Raising a lower bound with T1 and T2 operators, a few at a time: one C–N σ bond and one N–O σ bond of the cation CON(C)[NH3+] with its C1–O–N3–N5 dihedral at 120°

The cation C₂H₉N₂O⁺ (SMILES CON(C)[NH3+], with its heavy atoms numbered from the left), turned about its O–N3 bond so that the dihedral C1–O–N3–N5 is 120° (from 115°). Bond lengths in Å: O–N3 1.40; N3–C4 1.45. We keep 4 electrons in 4 localized RHF/6-31G orbitals, and freeze the other 38. Filled in the mean field: 1 = σ(O–N3), 2 = σ(N3–C4). Empty: 3 = σ*(O–N3), 4 = σ*(N3–C4).

Let a_p and b_p remove an up and a down electron from orbital p, and E_pq = a_p†a_q + b_p†b_q. Then H = Σ h_pq E_pq + ½ Σ (pq|rs) (E_pq E_rs − δ_qr E_ps) is defined by these rounded integrals, with h_pq = h_qp and (pq|rs) = (qp|rs) = (rs|pq). Any others are set to zero. That can drop small repulsion integrals. With that and the rounding, this H is only a model of the active space. Energies are in millihartree.
h11 = −2776, h22 = −2800, h33 = −1884, h44 = −1612, h12 = −218, h13 = 214, h14 = −21, h23 = 66, h24 = −288, h34 = 31
(11|11) = 752, (11|22) = 461, (11|33) = 710, (11|44) = 411, (22|22) = 773, (22|33) = 482, (22|44) = 665, (33|33) = 720, (33|44) = 431, (44|44) = 647
(12|12) = 23, (13|13) = 210, (14|14) = 16, (23|23) = 27, (24|24) = 164, (34|34) = 21
(11|12) = 40, (11|13) = 20, (11|14) = −11, (11|23) = −39, (11|24) = 108, (11|34) = −9, (22|12) = 14, (22|13) = −129, (22|14) = 24, (22|24) = 83, (22|34) = 4, (33|12) = 29, (33|13) = 14, (33|14) = −14, (33|23) = −29, (33|24) = 123, (33|34) = −2, (44|12) = 3, (44|13) = −109, (44|14) = 22, (44|23) = 5, (44|24) = 15, (44|34) = 6
(12|13) = −12, (12|14) = 12, (12|23) = −23, (12|24) = 17, (12|34) = −16, (13|14) = −7, (13|23) = −3, (13|24) = −58, (13|34) = −16, (14|23) = −14, (14|24) = −11, (14|34) = −15, (23|24) = −5, (23|34) = 21, (24|34) = 10

E₀ is the lowest energy of this finite-basis H for N↑ = 2 up and N↓ = 2 down electrons. Write u_p = a_p†a_p and d_p = b_p†b_p for the occupations. ⟨H⟩ is linear in the moments, the expectation values of normal-ordered products, which make up the reduced density matrices (RDMs). As H is real, we can take the state to be real, so that a product and its adjoint have the same moment. We also average every state over exchanging up and down, so that ⟨d1⟩ = ⟨u1⟩ and so on. Minimizing ⟨H⟩ over all values of the moments that meet a chosen set of necessary conditions is a semidefinite program, and gives a lower bound (the variational 2-RDM method, or bootstrap).

The N-representability conditions that we impose are:
- Sum rules: ⟨(N↑ − 2)X⟩ = ⟨(N↓ − 2)X⟩ = 0, where X is 1, a_p†a_q or b_p†b_q.
- The square O†O has ⟨O†O⟩ ≥ 0 for every real combination O of the operators in a chosen basis, so that their moment matrix ⟨A†B⟩ is positive semidefinite. It has a block for each way of changing N↑ and N↓, up to exchanging them: a†a (with b†b and 1), a†b, aa, ba, a†a†, a†b†, a and a†. Complete blocks give the P (pair), Q (hole pair) and G (particle–hole) conditions.

For a cubic operator O, the three-body terms cancel in the anticommutator {O†, O} = O†O + OO†, which we take as its square. So ⟨{O†, O}⟩ ≥ 0 is one more condition on the same moments (Erdahl). Cubic operators in the basis get blocks of their own, with entries ⟨{A†, B}⟩. The blocks are a†aa (with b†ba) and b†aa, which if complete give the T2 condition, and aaa and baa, which give T1.

This H is small enough to diagonalize, so we do that first. To make a trial state, we take the main kets of the exact lowest state, and optimize and round their amplitudes. This trial state, which we don't normalize, gives an upper bound. In its kets, pq creates the singlet pair a_p†b_q† + a_q†b_p†, and pp creates a_p†b_p†.
ψ = 1000|11 22⟩ − 113|22 33⟩ − 79|11 44⟩ + 13|13 24⟩ − 11|11 33⟩ − 11|12 44⟩ − 10|12 33⟩ − 10|12 34⟩ + 10|33 44⟩ − 6|22 44⟩ − 4|11 24⟩ + 3|22 34⟩ + |13 44⟩ + |14 33⟩ − |23 44⟩ + |24 33⟩
Its energy is U ≈ −7870.592, and its correlation energy, counted from its first ket, is 42. The orbitals hold 1.97, 1.99, 0.03 and 0.01 electrons. By the gap we mean U minus the lower bound, and by a gain or loss a rise or fall of the lower bound. We also use E₀ to judge our progress and decide when to stop.

We start with every linear and quadratic operator in the basis. The bound is then −7871.595.

At each step we look for single operators or small groups that would rule out the current minimizer, and shortlist them, mainly by cheap estimates that use ψ. We try each candidate by solving again, and keep the one that raises the bound most per operator. Those that we show or work through are picked afterwards: the winner, and a sample that favours large gains and violations. Choices are made before rounding, and ties or very near ties are broken arbitrarily. Gains, losses and computed bounds follow from the rounded gaps, so a very small gain or loss shows as zero. Moments, matrix entries, weights and other diagnostics are each rounded from unrounded values, so they can disagree in the last digits, or show as zero when small. Numbers are computed in floating point unless they are called proved. Proved bounds are rounded outwards, and the windows between them come from the printed numbers, as do percentages. By the minimizer we mean the optimal moments, taken near their analytic centre if they aren't unique.

The dual solution is a certificate: it writes ⟨H⟩ as the bound plus nonnegative terms, such as weighted squares. A term's slack is its value in ψ, so the slacks add up to the gap and show where the bound, or ψ, falls short. In a tight certificate, an operator's square can therefore have a large weight only if the operator nearly annihilates ψ. A certificate's split into squares isn't unique, so squares that we quote in different places can come from different splits. If a square averages to −v at the minimizer, forcing it up to zero should raise the bound by about kv²/2, where k is its stiffness. A new operator often gains more than that, since it allows other squares too. One extra solve gives the stiffness of every square: 1/k = gᵀ(∇²Φ)⁻¹g, where g is the gradient of that average with respect to the independent moments, and Φ = −μ Σ log det is the interior-point solver's barrier, summed over the blocks and scalar inequalities, at the central path's point with μ = gap/200.

Step 1. The gap is 1.003. We try 22 candidates, and show 8.
Slack in each block or other part of the certificate, leaving out any that rounds to zero: a†a 0.68, a†b 0.14, aa 0.01, ba 0.11, a†a† 0.01, a†b† 0.05.
Terms with most slack, taking at most one from each block: the square of u1 + d1 + 0.97 u3 − 1.98 + … with weight 379 has 0.34; the square of a3†b3 − 0.84 a1†b3 − 0.65 a2†b4 + 0.54 a1†b1 + … with weight 121 has 0.08.
add | lowest eigenvector of the enlarged matrix | eigenvalue −v | eigenvector's square in ψ | k | kv²/2 | gain
b1†a3a1, b1†a4a2, b2†a4a1, b4†a4a3 | 0.7 b1†a4a2 + 0.6 b1†a3a1 + 0.4 b4†a4a3 + 0.1 b2†a4a1 | −0.00069 | 0.00012 | 1400000 | 0.33 | 0.398
b3†a4a1, b3†a3a2 | b3†a3a2 − 0.3 b3†a4a1 | −0.00056 | 0.000088 | 370000 | 0.058 | 0.057
b4a2a1, b1a3a1, b2a3a2, b1a4a2 | 0.7 b1a3a1 + 0.6 b1a4a2 − 0.4 b4a2a1 − 0.1 b2a3a2 | −0.00069 | 0.00012 | 1400000 | 0.33 | 0.398
b1a3a1 | b1a3a1 | −0.000028 | 0.00016 | 1900000 | 0.001 | 0.000
b2a3a1, b1a4a1 | b2a3a1 − 0.2 b1a4a1 | −0.00039 | 0.00028 | 1400000 | 0.11 | 0.109
b3a4a1, b3a3a2 | b3a4a1 − 0.3 b3a3a2 | −0.00056 | 0.000088 | 370000 | 0.058 | 0.057
b4a4a1, b3a4a2 | b3a4a2 − 0.2 b4a4a1 | −0.00052 | 0.000080 | 1600000 | 0.22 | 0.190
b3a4a2 | b3a4a2 | −0.000081 | 0.00021 | 2700000 | 0.009 | 0.009
We keep b1†a3a1, b1†a4a2, b2†a4a1 and b4†a4a3. Since b2†a4a1 takes an electron from the nearly empty σ*(N3–C4), and its adjoint puts an electron into the nearly full σ(O–N3), both nearly annihilate ψ, and its square averages to only 0.019 there. The new certificate has b2†a4a1 in the square of b1†a4a2 + 0.92 b1†a3a1 + 0.21 b2†a4a1 + …, with weight 629.

Step 2. The gap is 0.605. We try 26 candidates, and show 8.
Terms with most slack: the square of a1†a3 + b1†b3 + 0.75 u1 − 1.43 + … with weight 286 has 0.13; the square of b1†a4a2 + 0.9 b1†a3a1 + 0.2 b2†a4a1 + 0.08 b4†a4a3 with weight 676 has 0.11.
The minimizer has ⟨a1†a4†a3a2⟩ = 0.0050 (0.0043 in ψ; coefficient 168 in ⟨H⟩, counting every term with this moment) and ⟨u2u3⟩ = 0.01286 (0.01313 in ψ). For A = b2†a3a2, B = b2†a4a1, C = b1†a3a2 and D = b3†a2a1,
⟨{A†, A}⟩ = ⟨u2⟩ + ⟨u2u3⟩ − ⟨u2d2⟩ − ⟨u2d3⟩ = 0.00125
⟨{A†, B}⟩ = ⟨a1†a4†a3a2⟩ = 0.00502, ⟨{B†, B}⟩ = ⟨u2⟩ + ⟨u1u4⟩ − ⟨u1d2⟩ − ⟨u2d4⟩ = 0.0183
⟨{A†, C}⟩ = ⟨a1†a2⟩ − ⟨d2a1†a2⟩ − ⟨d3a1†a2⟩ = −0.00014, ⟨{B†, C}⟩ = 0, ⟨{C†, C}⟩ = ⟨u1⟩ − ⟨u1d2⟩ − ⟨u1d3⟩ + ⟨u2u3⟩ = 0.0183
⟨{A†, D}⟩ = ⟨a1†b2†b3a3⟩ = 0.0102, ⟨{B†, D}⟩ = −⟨a2†b2†b4a3⟩ = 0.001, ⟨{C†, D}⟩ = ⟨a1†b1†b3a3⟩ = −0.112, ⟨{D†, D}⟩ = ⟨u3⟩ + ⟨u1u2⟩ − ⟨u1d3⟩ − ⟨u2d3⟩ = 0.98
So O = A − 0.3B − 0.2C − 0.03D has ⟨{O†, O}⟩ = −0.00038, against 0.00015 in ψ.
Adding b1†a3a2, b2†a3a2 and b3†a2a1 would give the enlarged matrix the lowest eigenvalue −0.00053, whose eigenvector's square has stiffness 440000, which suggests a gain of 0.062. They gain 0.199, and separately they gain 0.000, 0.029 and 0.020.
Other candidates:
add | eigenvector | −v | in ψ | k | kv²/2 | gain
b1†a2a1 | 0.9 b4†a4a3 + 0.3 b1†a2a1 − 0.1 b2†a4a1 − 0.09 b1†a3a1 + … | −0.000018 | 0.000047 | 1100000 | <0.001 | 0.001
b1†a4a3 | 0.7 b1†a4a2 + 0.5 b4†a4a3 + 0.5 b1†a3a1 + 0.007 b1†a4a3 + … | −0.000046 | 0.00010 | 5100000 | 0.005 | 0.015
b2†a3a2 | 0.8 b2†a3a2 − 0.5 b1†a4a2 − 0.3 b2†a4a1 − 0.03 b4†a4a3 + … | −0.00019 | 0.00017 | 720000 | 0.013 | 0.029
b2†a4a2 | 0.6 b1†a4a2 + 0.6 b4†a4a3 − 0.4 b2†a4a2 + 0.05 b1†a3a1 + … | −0.000077 | 0.000043 | 1600000 | 0.005 | 0.007
b2†a4a2, b3†a4a3 | 0.7 b3†a4a3 − 0.6 b2†a4a2 + 0.3 b4†a4a3 + 0.1 b1†a4a2 + … | −0.00036 | 0.000083 | 540000 | 0.035 | 0.034
b3†a2a1 | b1†a3a1 + 0.2 b2†a4a1 + 0.1 b1†a4a2 + 0.01 b3†a2a1 + … | −0.000064 | 0.00016 | 7300000 | 0.015 | 0.020
b3a4a2, b2a4a3 | 0.7 b2a4a3 + 0.7 b3a4a2 | −0.00032 | 0.000026 | 600000 | 0.031 | 0.021
We keep b1†a3a2, b2†a3a2 and b3†a2a1. The new certificate has b3†a2a1 in the square of b1†a3a1 − 0.21 b2†a3a2 + 0.19 b2†a4a1 + 0.03 b3†a2a1 + …, with weight 775, and its cross terms with b3†a2a1 supply −8.5 of the coefficient −20 of ⟨a2†b2†b4a3⟩ in ⟨H⟩.

Step 3. The gap is 0.406. We try 22 candidates, and show 11.
Slack by part: a†a 0.254, a†b 0.025, aa 0.003, ba 0.036, a†a† 0.003, a†b† 0.034, b†aa 0.051.
Terms with most slack: the square of a1†a3 + b1†b3 + 0.46 u1 − 0.88 + … with weight 403 has 0.12; the square of b1†a3a1 + 0.98 b1†a4a2 − 0.93 b2†a3a2 + 0.45 b2†a4a1 + … with weight 237 has 0.030.
(a) The minimizer has ⟨u3d4⟩ = 0.0013 (0.0007 in ψ). For A = b4†a4a3, B = b2†a4a2, C = b2†a4a1 and D = b1†a3a2,
⟨{A†, A}⟩ = ⟨u4⟩ + ⟨u3u4⟩ − ⟨u3d4⟩ − ⟨u4d4⟩ = 0.00028
⟨{A†, B}⟩ = −⟨a2†b3†b2a4⟩ = 0.000044, ⟨{B†, B}⟩ = ⟨u2⟩ + ⟨u2u4⟩ − ⟨u2d2⟩ − ⟨u2d4⟩ = 0.00026
⟨{A†, C}⟩ = −⟨a1†b4†b2a3⟩ = 0.00223, ⟨{B†, C}⟩ = ⟨u4a1†a2⟩ − ⟨d2a1†a2⟩ = −0.00040, ⟨{C†, C}⟩ = ⟨u2⟩ + ⟨u1u4⟩ − ⟨u1d2⟩ − ⟨u2d4⟩ = 0.0182
⟨{A†, D}⟩ = ⟨a1†b4†b2a4⟩ = 0.00007, ⟨{B†, D}⟩ = −⟨a1†b4†b3a2⟩ = −0.00204, ⟨{C†, D}⟩ = 0, ⟨{D†, D}⟩ = ⟨u1⟩ − ⟨u1d2⟩ − ⟨u1d3⟩ + ⟨u2u3⟩ = 0.018
So O = A − 0.9B − 0.14C − 0.1D has ⟨{O†, O}⟩ = −0.00016, against 0.00013 in ψ.
Adding b2†a4a2 would give eigenvalue −0.00021 and stiffness 1300000, so we expect 0.029. It gains 0.071.
(b) The minimizer has ⟨u2d3⟩ = 0.0125 (0.0129 in ψ) and ⟨u3⟩ = 0.01398 (0.01371 in ψ). For A = b3a2a1 and B = b1a4a1,
⟨{A†, A}⟩ = 1 − ⟨u1⟩ − ⟨u2⟩ − ⟨u3⟩ + ⟨u1u2⟩ + ⟨u1d3⟩ + ⟨u2d3⟩ = 0.00001
⟨{A†, B}⟩ = ⟨a1†b4†b2a3⟩ = −0.0022, ⟨{B†, B}⟩ = 1 − 2⟨u1⟩ − ⟨u4⟩ + ⟨u1u4⟩ + ⟨u1d1⟩ + ⟨u1d4⟩ = 0.018
So O = A + 0.1B has ⟨{O†, O}⟩ = −0.00025, against 0.000031 in ψ.
Adding b3a2a1 and b1a4a1 would give eigenvalue −0.00026 and stiffness 1600000, so we expect 0.054. They gain 0.045, though neither helps alone.
(c) The minimizer has ⟨u3d4⟩ = 0.0013 (0.0007 in ψ) and ⟨u3d3⟩ = 0.0133 (0.0129 in ψ). For A = b3†a4a3 and B = b1†a3a2,
⟨{A†, A}⟩ = ⟨u3⟩ + ⟨u3u4⟩ − ⟨u3d3⟩ − ⟨u3d4⟩ = 0.00001
⟨{A†, B}⟩ = ⟨a1†b4†b2a3⟩ = −0.0022, ⟨{B†, B}⟩ = ⟨u1⟩ − ⟨u1d2⟩ − ⟨u1d3⟩ + ⟨u2u3⟩ = 0.018
So O = A + 0.1B has ⟨{O†, O}⟩ = −0.00025, against 0.000031 in ψ.
Adding b3†a4a3 would give eigenvalue −0.00037 and stiffness 1000000, so we expect 0.068. It gains 0.079.
Gains from other candidates: b1†a2a1 → 0.016; b2†a2a1 → 0.021; b2†a4a3 and b3†a4a2 → 0.053; b3†a3a1 → 0.015; b3†a3a2 → 0.028; b3†a4a2 → 0.022; b4†a4a1 → 0.024; b4†a3a2 → 0.026.
We keep b3†a4a3, which takes two electrons from σ*(O–N3) and σ*(N3–C4) and puts one into σ*(O–N3). The new certificate has b3†a4a3 in the square of b3†a4a3 + 0.39 b4†a4a3 + 0.25 b2†a3a2 + 0.16 b1†a4a2 + …, with weight 368.

Step 4. The gap is 0.327. We try 24 candidates, and show 10.
(a) The minimizer has ⟨u3⟩ = 0.01403 (0.01371 in ψ) and ⟨a1†a4†a3a2⟩ = 0.0047 (0.0043 in ψ; coefficient 168 in ⟨H⟩). For A = b3a4a1, B = b3a3a1 and C = b3a3a2,
⟨{A†, A}⟩ = 1 − ⟨u1⟩ − ⟨u3⟩ − ⟨u4⟩ + ⟨u1u4⟩ + ⟨u1d3⟩ + ⟨u3d4⟩ = 0.00117
⟨{A†, B}⟩ = −⟨a3†a4⟩ + ⟨u1a3†a4⟩ + ⟨d3a3†a4⟩ = −0.00008, ⟨{B†, B}⟩ = 1 − ⟨u1⟩ − 2⟨u3⟩ + ⟨u1u3⟩ + ⟨u1d3⟩ + ⟨u3d3⟩ = 0.00033
⟨{A†, C}⟩ = ⟨a1†a4†a3a2⟩ = 0.00474, ⟨{B†, C}⟩ = −⟨a1†a2⟩ + ⟨u3a1†a2⟩ + ⟨d3a1†a2⟩ = 0.00039, ⟨{C†, C}⟩ = 1 − ⟨u2⟩ − 2⟨u3⟩ + ⟨u2u3⟩ + ⟨u2d3⟩ + ⟨u3d3⟩ = 0.0187
So O = A + 0.4B − 0.26C has ⟨{O†, O}⟩ = −0.00012, against 0.000081 in ψ.
Adding b3a3a1, b3a4a1 and b3a3a2 would give eigenvalue −0.00010 and stiffness 1900000, so we expect 0.010. They gain 0.012, though none of them helps alone.
(b) The minimizer has ⟨a1†b1†b3a2⟩ = 0.0010 (0.0001 in ψ; coefficient −48 in ⟨H⟩) and ⟨u3d4⟩ = 0.0011 (0.0007 in ψ). For A = b1†a4a2, B = b4†a4a3 and C = b3†a4a1,
⟨{A†, A}⟩ = ⟨u1⟩ − ⟨u1d2⟩ − ⟨u1d4⟩ + ⟨u2u4⟩ = 0.00017
⟨{A†, B}⟩ = −⟨a1†b3†b2a4⟩ = −0.00022, ⟨{B†, B}⟩ = ⟨u4⟩ + ⟨u3u4⟩ − ⟨u3d4⟩ − ⟨u4d4⟩ = 0.00031
⟨{A†, C}⟩ = −⟨a1†b1†b3a2⟩ = −0.00105, ⟨{B†, C}⟩ = −⟨a1†b4†b3a3⟩ = −0.0008, ⟨{C†, C}⟩ = ⟨u3⟩ + ⟨u1u4⟩ − ⟨u1d3⟩ − ⟨u3d4⟩ = 0.019
So O = A + 0.7B + 0.1C has ⟨{O†, O}⟩ = −0.00012, against 0.00020 in ψ.
Adding b3†a4a1 would give eigenvalue −0.00016 and stiffness 1800000, so we expect 0.023. It gains 0.047.
(c) For A = b2a4a2 and B = b1a4a1,
⟨{A†, A}⟩ = 1 − 2⟨u2⟩ − ⟨u4⟩ + ⟨u2u4⟩ + ⟨u2d2⟩ + ⟨u2d4⟩ = 0.000113
⟨{A†, B}⟩ = ⟨a1†b1†b2a2⟩ = 0.00171, ⟨{B†, B}⟩ = 1 − 2⟨u1⟩ − ⟨u4⟩ + ⟨u1u4⟩ + ⟨u1d1⟩ + ⟨u1d4⟩ = 0.0184
So O = A − 0.1B has ⟨{O†, O}⟩ = −0.000045, against 0.000014 in ψ.
Adding b1a4a1 and b2a4a2 would give eigenvalue −0.000045 and stiffness 6100000, so we expect 0.006. They gain 0.007, though neither helps alone.
Gains from other candidates: b1†a4a1 → 0.037; b2†a2a1 → 0.011; b2†a2a1 and b3†a3a1 → 0.034; b2†a4a2 → 0.031; b3†a4a2 → 0.006; b3†a4a2 and b4†a3a2 → 0.035; b4†a2a1 → 0.022.
We keep b3†a4a1, which takes two electrons from σ(O–N3) and σ*(N3–C4) and puts one into σ*(O–N3). Since b3†a4a1 takes an electron from the nearly empty σ*(N3–C4), and its adjoint puts an electron into the nearly full σ(O–N3), both nearly annihilate ψ, and its square averages to only 0.019 there. The new certificate has b3†a4a1 in the square of b1†a4a2 + 0.94 b1†a3a1 + 0.46 b4†a4a3 + 0.03 b3†a4a1 + …, with weight 489, and its cross terms with b3†a4a1 supply −47 of the coefficient −64 of ⟨a1†b4†b3a3⟩ in ⟨H⟩.

Step 5. The gap is 0.280. We try 23 candidates, and show 8.
Terms with most slack: the square of a1†a3 + b1†b3 + 0.53 u1 − 1.02 + … with weight 318 has 0.10; the square of b2†a3a2 − 0.59 b1†a3a1 − 0.32 b2†a4a1 + 0.28 b3†a4a3 + … with weight 393 has 0.025.
add | eigenvector | −v | in ψ | k | kv²/2 | gain
b1†a4a1 | 0.5 b1†a4a1 + 0.5 b2†a3a2 + 0.4 b1†a4a2 − 0.3 b1†a3a2 + … | −0.000088 | 0.000033 | 5900000 | 0.023 | 0.028
b2†a3a1 | 0.9 b2†a3a1 + 0.3 b1†a3a1 − 0.3 b2†a3a2 − 0.1 b3†a4a3 + … | −0.000076 | 0.000016 | 2000000 | 0.006 | 0.016
b2†a4a2 | 0.7 b3†a4a3 − 0.5 b2†a4a2 + 0.3 b2†a3a2 + 0.3 b1†a4a2 + … | −0.00013 | 0.000025 | 530000 | 0.004 | 0.020
b2†a4a3 | 0.7 b4†a4a3 + 0.7 b2†a3a2 − 0.3 b2†a4a1 + 0.006 b2†a4a3 + … | −0.000041 | 0.000040 | 11000000 | 0.009 | 0.011
b3†a3a1 | 0.5 b1†a3a1 + 0.5 b4†a4a3 − 0.5 b2†a3a2 − 0.5 b3†a3a1 + … | −0.000089 | 0.000054 | 1000000 | 0.004 | 0.022
b3†a3a2 | 0.7 b3†a3a2 + 0.6 b3†a4a3 + 0.3 b4†a4a3 − 0.2 b3†a4a1 + … | −0.00025 | 0.000033 | 340000 | 0.011 | 0.008
b4†a4a2 | 0.7 b4†a4a2 − 0.5 b3†a4a3 − 0.4 b2†a3a2 + 0.3 b4†a4a3 + … | −0.00017 | 0.000013 | 470000 | 0.007 | 0.007
b1a4a1, b2a4a2 | b2a4a2 − 0.09 b1a4a1 | −0.000051 | 0.000012 | 5400000 | 0.007 | 0.006
We keep b1†a4a1, which takes two electrons from σ(O–N3) and σ*(N3–C4) and puts one into σ(O–N3).

Step 6. The gap is 0.252. We try 23 candidates, and show 10.
Slack by part: a†a 0.161, a†b 0.008, aa 0.003, ba 0.019, a†a† 0.003, a†b† 0.030, b†aa 0.028.
add | eigenvector | −v | in ψ | k | kv²/2 | gain
b1†a2a1 | 0.8 b1†a2a1 − 0.4 b1†a3a1 + 0.4 b2†a3a2 + 0.2 b1†a4a1 + … | −0.00017 | 0.000015 | 280000 | 0.004 | 0.027
b2†a2a1 | 0.6 b2†a3a2 + 0.5 b4†a4a3 + 0.4 b2†a2a1 − 0.4 b1†a4a2 + … | −0.000076 | 0.000021 | 970000 | 0.003 | 0.008
b2†a4a3 | 0.7 b4†a4a3 + 0.6 b2†a3a2 + 0.4 b1†a4a1 + 0.007 b2†a4a3 + … | −0.000044 | 0.0000089 | 21000000 | 0.020 | 0.022
b3†a3a2 | 0.7 b3†a3a2 + 0.6 b3†a4a3 − 0.2 b1†a3a1 + 0.2 b4†a4a3 + … | −0.00021 | 0.000030 | 340000 | 0.007 | 0.006
b3†a4a2, b4†a4a1 | 0.5 b3†a4a2 − 0.4 b2†a3a2 + 0.4 b3†a4a3 + 0.3 b1†a4a2 + … | −0.00023 | 0.000069 | 550000 | 0.015 | 0.044
b3†a4a2, b4†a3a2 | 0.6 b3†a4a2 − 0.4 b2†a3a2 − 0.4 b4†a4a3 + 0.3 b3†a4a3 + … | −0.00027 | 0.000094 | 440000 | 0.016 | 0.060
b4†a2a1 | 0.9 b1†a4a1 + 0.3 b1†a3a1 − 0.3 b1†a3a2 + 0.02 b4†a2a1 + … | −0.00010 | 0.000007 | 6000000 | 0.030 | 0.039
b4†a3a1 | 0.7 b3†a4a3 + 0.4 b1†a3a1 − 0.4 b4†a3a1 + 0.3 b1†a3a2 + … | −0.000043 | 0.000041 | 1100000 | 0.001 | 0.003
b4†a4a1, b4†a3a2 | 0.7 b4†a4a1 + 0.6 b1†a3a1 + 0.4 b4†a4a3 − 0.2 b4†a3a2 + … | −0.00022 | 0.000053 | 390000 | 0.009 | 0.033
b1a4a1, b2a4a2 | b2a4a2 − 0.09 b1a4a1 | −0.000049 | 0.000012 | 6900000 | 0.008 | 0.010
We keep b4†a2a1, which takes two electrons from σ(O–N3) and σ(N3–C4) and puts one into σ*(N3–C4). To see why b2†a3a2 and b4†a2a1 go together, note that b2†a3a2|13 24⟩ = b4†a2a1|11 22⟩ and b2†a3a2|12 34⟩ = −b4†a2a1|11 22⟩. In ψ, |13 24⟩, |12 34⟩ and |11 22⟩ have amplitudes 13, −10 and 1000, so they cancel in b2†a3a2 − 0.023 b4†a2a1. Its square averages to 0.00074 in ψ, against 0.0013 for b2†a3a2 alone. The new certificate has b4†a2a1 in the square of b1†a4a1 − 0.59 b3†a4a3 − 0.48 b2†a3a2 + 0.023 b4†a2a1 + …, with weight 493, and its cross terms with b4†a2a1 supply −23 of the coefficient −44 of ⟨a1†b2†b4a4⟩ in ⟨H⟩.

Step 7. The gap is 0.213. We try 23 candidates, and show 9.
add | eigenvector | −v | in ψ | k | kv²/2 | gain
b2†a4a2 | 0.7 b2†a4a2 − 0.7 b3†a4a3 + 0.2 b1†a4a2 + 0.1 b2†a4a1 + … | −0.00015 | 0.000002 | 1100000 | 0.012 | 0.013
b3†a3a1 | 0.6 b1†a3a1 − 0.5 b3†a3a1 + 0.4 b3†a4a3 − 0.3 b1†a4a1 + … | −0.00011 | 0.000041 | 1200000 | 0.007 | 0.048
b3†a3a2 | 0.6 b3†a3a2 + 0.6 b3†a4a3 + 0.3 b1†a4a2 + 0.2 b4†a4a3 + … | −0.00017 | 0.000019 | 510000 | 0.007 | 0.008
b4†a3a1 | 0.6 b1†a3a1 + 0.5 b1†a4a1 + 0.4 b4†a3a1 − 0.3 b3†a4a3 + … | −0.000070 | 0.000039 | 590000 | 0.001 | 0.005
b4†a4a1 | 0.6 b2†a3a2 − 0.5 b1†a3a1 − 0.3 b3†a4a3 − 0.2 b4†a4a1 + … | −0.000058 | 0.000024 | 3400000 | 0.006 | 0.011
b4†a3a2 | 0.7 b2†a3a2 + 0.7 b4†a4a3 − 0.2 b2†a4a1 − 0.06 b4†a3a2 + … | −0.000055 | 0.000027 | 8400000 | 0.013 | 0.015
b4†a4a2 | 0.7 b4†a4a2 − 0.5 b3†a4a3 − 0.4 b1†a4a2 − 0.2 b2†a3a2 + … | −0.00017 | 0.000011 | 790000 | 0.011 | 0.020
b3a2a1, b2a3a1, b4a3a1 | 0.7 b3a2a1 + 0.6 b2a3a1 + 0.5 b4a3a1 | −0.00013 | 0.00012 | 910000 | 0.008 | 0.006
b1a4a2, b3a4a2, b2a4a3 | 0.7 b3a4a2 + 0.6 b2a4a3 − 0.2 b1a4a2 | −0.00017 | 0.000016 | 910000 | 0.013 | 0.008
We keep b3†a3a1, which takes two electrons from σ(O–N3) and σ*(O–N3) and puts one into σ*(O–N3). The new certificate has b3†a3a1 in the square of b1†a3a1 − 0.26 b3†a3a1 + 0.17 b1†a4a2 + 0.12 b2†a4a1 + …, with weight 1111, and its cross terms with b3†a3a1 supply 67 of the coefficient 84 of ⟨a2†b3†b4a3⟩ in ⟨H⟩.

Step 8. The gap is 0.165. We try 22 candidates, and show 9.
(a) The minimizer has ⟨d1a2†a4⟩ = −0.0042 (−0.0036 in ψ; coefficient 432 in ⟨H⟩) and ⟨d3a2†a4⟩ = −0.00038 (−0.00010 in ψ; coefficient 492 in ⟨H⟩). For A = b2†a3a1, B = b4†a3a1, C = b1†a3a2 and D = b4†a3a2,
⟨{A†, A}⟩ = ⟨u2⟩ + ⟨u1u3⟩ − ⟨u1d2⟩ − ⟨u2d3⟩ = 0.000140
⟨{A†, B}⟩ = ⟨a2†a4⟩ − ⟨d1a2†a4⟩ − ⟨d3a2†a4⟩ = 0.000079, ⟨{B†, B}⟩ = ⟨u4⟩ + ⟨u1u3⟩ − ⟨u1d4⟩ − ⟨u3d4⟩ = 0.00039
⟨{A†, C}⟩ = −⟨a1†b1†b2a2⟩ = −0.00170, ⟨{B†, C}⟩ = −⟨a1†b1†b4a2⟩ = 0.00004, ⟨{C†, C}⟩ = ⟨u1⟩ − ⟨u1d2⟩ − ⟨u1d3⟩ + ⟨u2u3⟩ = 0.0188
⟨{A†, D}⟩ = −⟨a1†b4†b2a2⟩ = 0.0003, ⟨{B†, D}⟩ = ⟨u3a1†a2⟩ − ⟨d4a1†a2⟩ = 0.0003, ⟨{C†, D}⟩ = ⟨a1†a4⟩ − ⟨d2a1†a4⟩ − ⟨d3a1†a4⟩ = 0.000, ⟨{D†, D}⟩ = ⟨u4⟩ + ⟨u2u3⟩ − ⟨u2d4⟩ − ⟨u3d4⟩ = 0.02
So O = A − 0.2B + 0.1C − 0.01D has ⟨{O†, O}⟩ = −0.000032, against 0.000023 in ψ.
Adding b2†a3a1, b4†a3a1 and b4†a3a2 would give eigenvalue −0.00021 and stiffness 870000, so we expect 0.019. They gain 0.072, and separately they gain 0.029, 0.005 and 0.029.
(b) The minimizer has ⟨d1a2†a3⟩ = 0.0004 (0.0000 in ψ; coefficient −156 in ⟨H⟩). For A = b2†a3a1, B = b3†a3a1 and C = b1†a3a2,
⟨{A†, A}⟩ = ⟨u2⟩ + ⟨u1u3⟩ − ⟨u1d2⟩ − ⟨u2d3⟩ = 0.000140
⟨{A†, B}⟩ = ⟨a2†a3⟩ − ⟨d1a2†a3⟩ − ⟨d3a2†a3⟩ = −0.00010, ⟨{B†, B}⟩ = ⟨u3⟩ + ⟨u1u3⟩ − ⟨u1d3⟩ − ⟨u3d3⟩ = 0.00025
⟨{A†, C}⟩ = −⟨a1†b1†b2a2⟩ = −0.00170, ⟨{B†, C}⟩ = −⟨a1†b1†b3a2⟩ = −0.0002, ⟨{C†, C}⟩ = ⟨u1⟩ − ⟨u1d2⟩ − ⟨u1d3⟩ + ⟨u2u3⟩ = 0.0188
So O = A + 0.4B + 0.1C has ⟨{O†, O}⟩ = −0.000068, against 0.000036 in ψ.
Adding b2†a3a1 would give eigenvalue −0.00011 and stiffness 2900000, so we expect 0.018. It gains 0.029.
Gains from other candidates: b1†a2a1 → 0.024; b4†a4a1 → 0.011; b4†a3a2 → 0.029; b4†a4a2 → 0.013; b4a2a1, b4a4a1 and b2a3a2 → 0.003; b3a4a1 and b1a4a3 → 0.003; b3a4a2 and b2a4a3 → 0.001.
We keep b2†a3a1, which takes two electrons from σ(O–N3) and σ*(O–N3) and puts one into σ(N3–C4).

Step 9. The gap is 0.136. We try 22 candidates, and show 8.
Slack by part: a†a 0.082, a†b 0.005, ba 0.012, a†b† 0.013, b†aa 0.024.
Terms with most slack: the square of a2†a4 + b2†b4 − 0.29 a1†a3 − 0.32 + … with weight 500 has 0.055; the square of b1†a3a1 + 0.49 b1†a4a2 − 0.32 b2†a3a1 − 0.26 b3†a3a1 + … with weight 795 has 0.016.
(a) For A = b4†a4a3, B = b3†a3a1, C = b2†a4a1 and D = b4†a3a2,
⟨{A†, A}⟩ = ⟨u4⟩ + ⟨u3u4⟩ − ⟨u3d4⟩ − ⟨u4d4⟩ = 0.000361
⟨{A†, B}⟩ = ⟨a1†b4†b3a4⟩ = −0.000017, ⟨{B†, B}⟩ = ⟨u3⟩ + ⟨u1u3⟩ − ⟨u1d3⟩ − ⟨u3d3⟩ = 0.000230
⟨{A†, C}⟩ = −⟨a1†b4†b2a3⟩ = 0.00255, ⟨{B†, C}⟩ = −⟨a2†b3†b4a3⟩ = 0.00007, ⟨{C†, C}⟩ = ⟨u2⟩ + ⟨u1u4⟩ − ⟨u1d2⟩ − ⟨u2d4⟩ = 0.0188
⟨{A†, D}⟩ = −⟨u3a2†a4⟩ + ⟨d4a2†a4⟩ = 0.00068, ⟨{B†, D}⟩ = −⟨a1†b4†b3a2⟩ = −0.00189, ⟨{C†, D}⟩ = 0, ⟨{D†, D}⟩ = ⟨u4⟩ + ⟨u2u3⟩ − ⟨u2d4⟩ − ⟨u3d4⟩ = 0.0190
So O = A − 0.6B − 0.13C − 0.1D has ⟨{O†, O}⟩ = −0.000043, against 0.000041 in ψ.
Adding b4†a3a2 would give eigenvalue −0.000091 and stiffness 2700000, so we expect 0.011. It gains 0.029.
(b) For A = b3†a3a1 and B = b2†a2a1,
⟨{A†, A}⟩ = ⟨u3⟩ + ⟨u1u3⟩ − ⟨u1d3⟩ − ⟨u3d3⟩ = 0.00023
⟨{A†, B}⟩ = −⟨a2†b3†b2a3⟩ = 0.00037, ⟨{B†, B}⟩ = ⟨u2⟩ + ⟨u1u2⟩ − ⟨u1d2⟩ − ⟨u2d2⟩ = 0.00036
So O = A − 0.8B has ⟨{O†, O}⟩ = −0.00013, against 0.000023 in ψ.
Adding b2†a2a1 would give eigenvalue −0.00014 and stiffness 1100000, so we expect 0.011. It gains 0.021.
(c) For A = b3a4a2 and B = b2a4a3,
⟨{A†, A}⟩ = 1 − ⟨u2⟩ − ⟨u3⟩ − ⟨u4⟩ + ⟨u2u4⟩ + ⟨u2d3⟩ + ⟨u3d4⟩ = 0.00023
⟨{A†, B}⟩ = ⟨a2†b3†b2a3⟩ = −0.00037, ⟨{B†, B}⟩ = 1 − ⟨u2⟩ − ⟨u3⟩ − ⟨u4⟩ + ⟨u2d3⟩ + ⟨u2d4⟩ + ⟨u3u4⟩ = 0.00036
So O = A + 0.8B has ⟨{O†, O}⟩ = −0.00013, against 0.000023 in ψ.
Adding b3a4a2 and b2a4a3 would give eigenvalue −0.000077 and stiffness 1700000, so we expect 0.005. They gain 0.005, though neither helps alone.
Gains from other candidates: b1†a2a1 → 0.017; b2†a4a2 → 0.011; b3†a3a2 → 0.010; b1a3a1, b4a3a1 and b3a4a1 → 0.002; b2a4a2, b3a4a2 and b2a4a3 → 0.005.
We keep b4†a3a2, which takes two electrons from σ(N3–C4) and σ*(O–N3) and puts one into σ*(N3–C4).

Step 10. The gap is 0.107. We try 22 candidates, and show 7.
(a) The minimizer has ⟨d2a1†a4⟩ = −0.0015 (0.0000 in ψ; coefficient 96 in ⟨H⟩). For A = b1†a4a2, B = b4†a4a2 and C = b2†a4a1,
⟨{A†, A}⟩ = ⟨u1⟩ − ⟨u1d2⟩ − ⟨u1d4⟩ + ⟨u2u4⟩ = 0.000177
⟨{A†, B}⟩ = ⟨a1†a4⟩ − ⟨d2a1†a4⟩ − ⟨d4a1†a4⟩ = 0.000098, ⟨{B†, B}⟩ = ⟨u4⟩ + ⟨u2u4⟩ − ⟨u2d4⟩ − ⟨u4d4⟩ = 0.00021
⟨{A†, C}⟩ = −⟨a1†b1†b2a2⟩ = −0.00173, ⟨{B†, C}⟩ = −⟨a1†b4†b2a2⟩ = 0.00027, ⟨{C†, C}⟩ = ⟨u2⟩ + ⟨u1u4⟩ − ⟨u1d2⟩ − ⟨u2d4⟩ = 0.0187
So O = A − 0.5B + 0.1C has ⟨{O†, O}⟩ = −0.000055, against 0.000055 in ψ.
Adding b4†a4a2 would give eigenvalue −0.00012 and stiffness 690000, so we expect 0.005. It gains 0.012.
(b) For A = b4†a4a3, B = b4†a3a1, C = b2†a4a1 and D = b3†a4a1,
⟨{A†, A}⟩ = ⟨u4⟩ + ⟨u3u4⟩ − ⟨u3d4⟩ − ⟨u4d4⟩ = 0.000376
⟨{A†, B}⟩ = −⟨u3a1†a4⟩ + ⟨d4a1†a4⟩ = −0.000123, ⟨{B†, B}⟩ = ⟨u4⟩ + ⟨u1u3⟩ − ⟨u1d4⟩ − ⟨u3d4⟩ = 0.00038
⟨{A†, C}⟩ = −⟨a1†b4†b2a3⟩ = 0.00253, ⟨{B†, C}⟩ = −⟨a2†b3†b4a4⟩ = 0.00021, ⟨{C†, C}⟩ = ⟨u2⟩ + ⟨u1u4⟩ − ⟨u1d2⟩ − ⟨u2d4⟩ = 0.0187
⟨{A†, D}⟩ = −⟨a1†b4†b3a3⟩ = −0.00016, ⟨{B†, D}⟩ = −⟨a3†b3†b4a4⟩ = −0.00177, ⟨{C†, D}⟩ = ⟨a2†a3⟩ − ⟨d1a2†a3⟩ − ⟨d4a2†a3⟩ = 0, ⟨{D†, D}⟩ = ⟨u3⟩ + ⟨u1u4⟩ − ⟨u1d3⟩ − ⟨u3d4⟩ = 0.019
So O = A + 0.6B − 0.14C + 0.06D has ⟨{O†, O}⟩ = −0.000090, against 0.000072 in ψ.
Adding b4†a3a1 would give eigenvalue −0.00014 and stiffness 650000, so we expect 0.006. It gains 0.014.
Gains from other candidates: b1†a4a3 → 0.004; b2†a2a1 → 0.005; b2†a4a3 → 0.010; b4a2a1, b1a3a1 and b4a3a1 → 0.001; b3a4a2 and b2a4a3 → 0.002.
We keep b4†a3a1, which takes two electrons from σ(O–N3) and σ*(O–N3) and puts one into σ*(N3–C4). The new certificate has b4†a3a1 in the square of b1†a3a1 − 0.95 b2†a3a1 − 0.53 b3†a3a1 + 0.17 b4†a3a1 + …, with weight 298, and its cross terms with b4†a3a1 supply 97 of the coefficient 432 of ⟨d1a2†a4⟩ in ⟨H⟩.

Step 11. The gap is 0.093. We try 20 candidates, and show 6.
add | eigenvector | −v | in ψ | k | kv²/2 | gain
b1†a4a3 | 0.7 b3†a3a1 − 0.5 b1†a3a1 − 0.4 b4†a4a3 − 0.008 b1†a4a3 + … | −0.000015 | 0.000013 | 18000000 | 0.002 | 0.004
b2†a2a1 | 0.7 b2†a2a1 − 0.6 b3†a3a1 − 0.2 b1†a4a1 − 0.2 b2†a3a1 + … | −0.000093 | 0.0000031 | 1600000 | 0.007 | 0.008
b2†a4a3 | 0.6 b4†a3a1 − 0.5 b4†a4a3 − 0.5 b2†a3a2 − 0.014 b2†a4a3 + … | −0.000054 | 0.0000065 | 4500000 | 0.007 | 0.010
b3†a3a2 | 0.6 b3†a3a2 + 0.5 b4†a4a3 + 0.5 b1†a3a1 + 0.2 b3†a4a3 + … | −0.00012 | 0.000013 | 610000 | 0.004 | 0.006
b4†a4a1 | 0.7 b2†a3a1 − 0.6 b4†a4a1 − 0.2 b4†a3a1 − 0.2 b1†a4a2 + … | −0.000068 | 0.0000021 | 1300000 | 0.003 | 0.005
b3a4a2, b2a4a3 | 0.8 b3a4a2 + 0.6 b2a4a3 | −0.000055 | 0.000014 | 1700000 | 0.003 | 0.002
We keep b2†a4a3, which takes two electrons from σ*(O–N3) and σ*(N3–C4) and puts one into σ(N3–C4).

With 16 operators added, the bound is −7870.675 and the gap is 0.083. We stop here, because little is left to gain in this way.

To judge what completing one block would gain, we can add up kv²/2 over the negative eigenvectors that it would have at the last minimizer:
block | lowest eigenvalue | Σ kv²/2 | gain
a†aa | −0.00031 | 0.13 | 0.065
b†aa | −0.00017 | 0.029 | 0.018
aaa | 0 | 0 | 0.000
baa | −0.00017 | 0.029 | 0.018
Completing every cubic block would leave a gap of 0.018.

To see which of the first 10 choices still matter, we take each out of the final basis in turn:
operators | gain when added | loss if removed now
b1†a3a1, b1†a4a2, b2†a4a1, b4†a4a3 | 0.398 | 0.244
b1†a3a2, b2†a3a2, b3†a2a1 | 0.199 | 0.402
b3†a4a3 | 0.079 | 0.029
b3†a4a1 | 0.047 | 0.037
b1†a4a1 | 0.028 | 0.018
b4†a2a1 | 0.039 | 0.023
b3†a3a1 | 0.048 | 0.053
b2†a3a1 | 0.029 | 0.034
b4†a3a2 | 0.029 | 0.017
b4†a3a1 | 0.014 | 0.014

Call an orbital full if it holds over 1.5 electrons in ψ, empty if under 0.5, and otherwise half-full. This is what the bound loses when a whole class of operators is taken out of the basis, leaving aside the constant and any linear operators:
takes electrons from | puts them into | operators | loss
empty, full | full | 7 | 0.661
empty, empty | full | 1 | 0.010
full, full | empty | 2 | 0.275
empty, full | empty | 4 | 0.132
empty, empty | empty | 2 | 0.202

The sum-of-squares certificate for the conditions that we chose, rounded to rational numbers and verified in exact arithmetic, proves E₀ ≥ −7870.675. These are some of its main squares:
weight | operator | slack
1017 | a1†b1† + 0.14 a1†b2† + 0.14 a2†b1† + 0.11 a3†b3† + … | 0.006
1212 | b1†a3a1 − 0.3 b3†a4a3 − 0.25 b3†a3a1 + 0.08 b2†a4a1 + … | 0.001
772 | b1†a4a2 + 0.2 b1†a4a1 + 0.18 b3†a4a3 − 0.17 b2†a3a1 + … | 0.004
722 | b3†a4a3 − 0.23 b1†a4a1 + 0.23 b2†a3a2 + 0.19 b1†a3a2 + … | 0.004
519 | b2†a3a2 − 0.8 b1†a4a1 + 0.53 b4†a4a3 − 0.2 b2†a4a1 + … | 0.004
147 | b1†a4a1 − 0.73 b4†a4a3 + 0.5 b3†a3a1 − 0.29 b1†a3a2 + … | 0.0003
Note that a1†b1†|22 33⟩ = a3†b3†|11 22⟩. These kets have amplitudes −113 and 1000 in ψ, so they cancel in a1†b1† + 0.11 a3†b3†. Its square averages to 0.00007 in ψ, against 0.013 for a1†b1† alone.

With the trial state, we have proved −7870.675 ≤ E₀ ≤ −7870.592, a window of 0.083, or 0.20% of ψ's correlation energy. Our earlier diagonalization gave E₀ ≈ −7870.610, so the lower bound is off by 0.065 and the upper by 0.018.